Lowest energy at 2 flux quanta per cell in a rectangular lattice with plane group p2mg

A spinless charge in the infinite plane has H = (−i∇ − A)² + V, with

V = −0.5 C₁ − 0.6 C₂
C₁ = cos y
C₂ = sin x sin 2y

The coordinates are the phases bᵢ·r of the cell's reciprocal basis, so ∇² = ∂x² + 1.5∂y², with energies in units of ħ²b₁²/2m. Reciprocal vectors G = (h, j) have integer entries, and |G|² = h² + 1.5j². Lengths are in units of 1/b₁. The field B = curl A is uniform, and B times the cell's area is 2π × 2. Bound the bottom E₀ of the spectrum.

Bounds are rounded outwards (lower ones down, upper ones up) unless marked ≈, and the factors exp(−X/2) and √(1 − exp(−X)) below are rounded up. Percentages come from the printed numbers.

The cell's area is 4π²/√1.5, so B ≈ 0.38985, and without V the Landau levels are (2n + 1)B. Term by term V ≥ −(0.5×1 + 0.6×1) = −1.1, and subdividing the cell proves V ≥ v = −0.977. Hence E₀ ≥ B + v ≥ −0.588. By the diamagnetic inequality, E₀ is also at least its value with no field, which plane waves put above −0.094. To mix the two, let K = (−i∇ − A)² ≥ B and write H = 0.6K + (0.4K + V). The bracket is at least the bottom of −0.4∇² + V, which plane waves put above −0.207. So E₀ ≥ 0.6B − 0.207 ≥ 0.026, better than either.

Let P project on the lowest Landau level. It turns a wave exp(iG·r) into exp(−X/2) times a unitary, with X = |G|²/2B. These are the waves of V and V²:

wave | G² | sum of coefficients' sizes ≤ | X | exp(−X/2) ≤
C₁ | 1.5 | 1 | 1.924 | 0.383
C₂ | 7 | 1 | 8.98 | 0.012
C₃ = sin x sin y | 2.5 | 1 | 3.206 | 0.202
C₄ = cos 2x | 4 | 1 | 5.13 | 0.077
C₅ = cos 2y | 6 | 1 | 7.70 | 0.022
C₆ = sin x sin 3y | 14.5 | 1 | 18.6 | 0.001
C₇ = cos 4y | 24 | 1 | 30.8 | 0.001
C₈ = cos 2x cos 4y | 28 | 1 | 35.9 | 0.001

So ‖PVP‖ ≤ 0.5×0.383 + 0.6×0.012 = 0.1987. Each wave leaks out of the level with amplitude √(1 − exp(−X)), so the squared coupling to higher levels is at most (0.5×0.925 + 0.6×1)² ≤ 1.129. It's also at most ‖PV²P‖, and
V² = 0.215 + 0.3 C₃ − 0.09 C₄ + 0.125 C₅ + 0.3 C₆ − 0.09 C₇ + 0.09 C₈
makes that at most 0.215 + 0.3×0.202 + 0.09×0.077 + 0.125×0.022 + 0.3×0.001 + 0.09×0.001 + 0.09×0.001 ≤ 0.286. The two blocks of H are at least B − 0.1987 ≥ 0.1911 and 3B + v ≥ 0.1925. The 2×2 matrix with that diagonal and squared coupling 0.286 gives E₀ ≥ −0.343, which is no improvement. From above, the level's Gaussian state damps each wave by exp(−X). Centred at (0, 0)π, where C₁ ≈ 1.00 and C₂ ≈ 0, it gives E₀ ≤ 0.317.

The unitaries for (1, 0) and (0, 1) commute up to exp(±2πi × 1/2), so they reduce to 2×2 clock and shift matrices, times phases exp(iθ₁) and exp(iθ₂). Now let P keep N levels. At each θ, Ritz's method gives an upper bound. Any E < (2N + 1)B + v is a lower one if no eigenvalue falls below it on subtracting [PV²P − (PVP)²]/[(2N + 1)B + v − E] (Schur). The best state's energy is stationary in θ, so a grid of half-spacing δ misses it by at most ½Σ|V(G)|(|h| + |j|)²δ² ≈ 2.95δ², an allowance that the lower bounds include.

N | (2N + 1)B + v | E₀ ≥ | E₀ ≤ | width/(B − E₀) | allowance for θ | time
1 | 0.19 | −0.248 | 0.199 | 179% | 0.0025 | 1.9 s
2 | 0.97 | −0.005 | 0.199 | 82% | 0.0025 | 1.1 s
4 | 2.53 | 0.112 | 0.163 | 20% | 0.00028 | 3.7 s
8 | 5.65 | 0.133 | 0.148 | 6.0% | 0.0025 | 1.6 s
32 | 24.36 | 0.1381 | 0.1407 | 1.0% | 0.0025 | 6.0 s

So 0.1381 ≤ E₀ ≤ 0.1407, and the lattice lowers the energy by between 0.2491 and 0.2518. The table's percentages take B − E₀ as 0.2491. The lowest level's upper bound alone finds 77% of the proved 0.2491. At other fields:

flux quanta | B | E₀ | B − E₀
0 | 0 | [−0.094, −0.093] | [0.093, 0.094]
1 | 0.1949 | [0.016, 0.030] | [0.164, 0.179]
2 | 0.38985 | [0.1381, 0.1407] | [0.2491, 0.2518]
4 | 0.7797 | [0.429, 0.431] | [0.348, 0.351]